A dilute two-dimensional Bose gas with a hard core and two repulsive steps

Spinless bosons fill the plane, with ħ = mass = 1 and a pair potential v(r) that is infinite for r < 0.5, 36 up to r = 0.9, 4 up to r = 1 and 0 beyond. We bound the ground-state energy per particle, e, in the thermodynamic limit, at the densities n = 0.0001, n = 2×10⁻¹¹, n = 2×10⁻¹⁶ and n = 10⁻⁵².

Bounds on e are rounded outwards (lower ones down, upper ones up), and the gaps between them come from the printed numbers. Each k² is rounded down.

Solve ∇²f = vf outwards, with I₀(κr) and K₀(κr), κ = √v: κ = 6 gives f′/f = 5.515 at r = 0.9 and κ = 2 gives f′/f = 3.525 at r = 1. Matching ln(r/a) gives the scattering length a = exp(−1/3.525) = 0.7530. Energies marked * are in units of the dilute limit, 2πn/|ln na²|.

Dyson's lemma. If −∇²f + vf = k²f has f > 0 and f′ ≥ 0 up to R, then integrating along rays in the other particles' Voronoi cells gives H ≥ k²X/2, where X counts the particles with a neighbour within R. The others form a packing, so their share is at most 2/(√3 nR²) (Thue), and e ≥ k²(1 − share)/2.

From above, take such an f with f′(b) just above 0, scaled to 1 from b on. Its product over pairs has e = (n/2)∫g(v − ½∇²ln f) (Jackson–Feenberg). The bracket is nonnegative, and as f ≤ 1 the pair distribution obeys g ≤ f²/(1 − h)², with h = n∫(1 − f²). So e ≤ e₂/(1 − h)², where e₂ = (n/2)∫(f′² + vf²).

Quantity | n = 0.0001 | n = 2×10⁻¹¹ | n = 2×10⁻¹⁶ | n = 10⁻⁵²
na² | 0.0000567 | 1.13×10⁻¹¹ | 1.13×10⁻¹⁶ | 5.67×10⁻⁵³
R | 150 | 340000 | 1.1×10⁸ | 1.5×10²⁶
k² | 0.0000194 | 1.4×10⁻¹² | 9.15×10⁻¹⁸ | 1.48×10⁻⁵⁴
packed share | 0.5132 | 0.4994 | 0.4771 | 0.5132
e* ≥ | 0.0734 | 0.0702 | 0.0698 | 0.0689
b | 40 | 100000 | 3×10⁷ | 4×10²⁵
h | 0.0659 | 0.02726 | 0.01644 | 0.00427
e₂* | 1.2995 | 1.08994 | 1.06354 | 1.0197
e* ≤ | 1.4894 | 1.1519 | 1.0994 | 1.0285

Cells (Lieb–Yngvason). In Neumann cells of side ℓ, keep a share η of the kinetic energy, with gap Δ = ηπ²/(2ℓ²), and turn the rest into UX, with U = (1 − η)k²/2. In the constant state |0⟩ of p particles, let q be the chance that a pair is within R, and q₀ ≤ 1 its value without walls. Then ⟨X⟩ ≥ x = p(q/q₀)(1 − (1 − q₀)^(p−1)), and counting pairs gives ⟨X²⟩/⟨X⟩ ≤ w = min(p, p(p − 1)q[2 + (p − 2)(4q₀ + (p − 3)q)]/x). Since X ≥ X|0⟩⟨0|X/⟨X⟩, the cell's energy Eₚ is at least the smaller root of E² − (Δ + Uw)E + ΔUx, and E₁ = 0. If Eₚ ≥ μp − c up to a p at which Eₚ ≥ μp, superadditivity extends that to all p, and e ≥ μ − c/(nℓ²). The tables show a few p, and their x, w and Eₚ* use unrounded inputs.

n = 0.0001: ℓ = 140, R = 46, k² = 0.000277 and η = 0.65 give Δ* = 2.55, U* = 0.754 and q = 0.2504. Take μ* = 0.2194.
p | 2 | 3 | 5
x | 0.5008 | 1.248 | 2.987
w | 2.000 | 3.000 | 5.000
Eₚ* | 0.2530 | 0.5646 | 1.100
Eₚ* − μ*p | −0.1858 | −0.0936 | 0.003
The worst of all p ≤ 5 is p = 1, so e* ≥ 0.2194 − 0.2194/1.96, which certifies 0.107.

n = 2×10⁻¹¹: ℓ = 330000, R = 100000, k² = 1.8×10⁻¹¹ and η = 0.47 give Δ* = 4.27, U* = 0.957 and q = 0.2185. Take μ* = 0.3089.
p | 2 | 4 | 6
x | 0.4370 | 1.938 | 3.716
w | 2.000 | 4.000 | 6.000
Eₚ* | 0.3036 | 1.138 | 1.863
Eₚ* − μ*p | −0.3142 | −0.0976 | 0.0096
The worst of all p ≤ 6 is p = 2, so e* ≥ 0.3089 − 0.3142/2.178, which certifies 0.164.

n = 2×10⁻¹⁶: ℓ = 10⁸, R = 3.2×10⁷, k² = 1.16×10⁻¹⁶ and η = 0.38 give Δ* = 5.48, U* = 1.05 and q = 0.2396. Take μ* = 0.3857.
p | 2 | 4 | 6
x | 0.4791 | 2.049 | 3.826
w | 2.000 | 4.000 | 6.000
Eₚ* | 0.3832 | 1.429 | 2.330
Eₚ* − μ*p | −0.3882 | −0.1138 | 0.0158
The worst of all p ≤ 6 is p = 2, so e* ≥ 0.3857 − 0.3882/2, which certifies 0.191.

n = 10⁻⁵²: ℓ = 1.6×10²⁶, R = 4.1×10²⁵, k² = 2.03×10⁻⁵³ and η = 0.32 give Δ* = 11.8, U* = 1.32 and q = 0.1636. Take μ* = 0.5572.
p | 2 | 6 | 9
x | 0.3272 | 3.259 | 6.012
w | 2.000 | 6.000 | 9.000
Eₚ* | 0.3624 | 3.047 | 5.023
Eₚ* − μ*p | −0.752 | −0.2962 | 0.0082
The worst of all p ≤ 9 is p = 2, so e* ≥ 0.5572 − 0.752/2.56, which certifies 0.263.

Result | n = 0.0001 | n = 2×10⁻¹¹ | n = 2×10⁻¹⁶ | n = 10⁻⁵²
e* ≥, cells reoptimized for Temple's Ux(Δ − Uw)/(Δ − Ux) | 0.0815 | 0.129 | 0.160 | 0.238
best gap/upper bound | 93% | 86% | 83% | 74%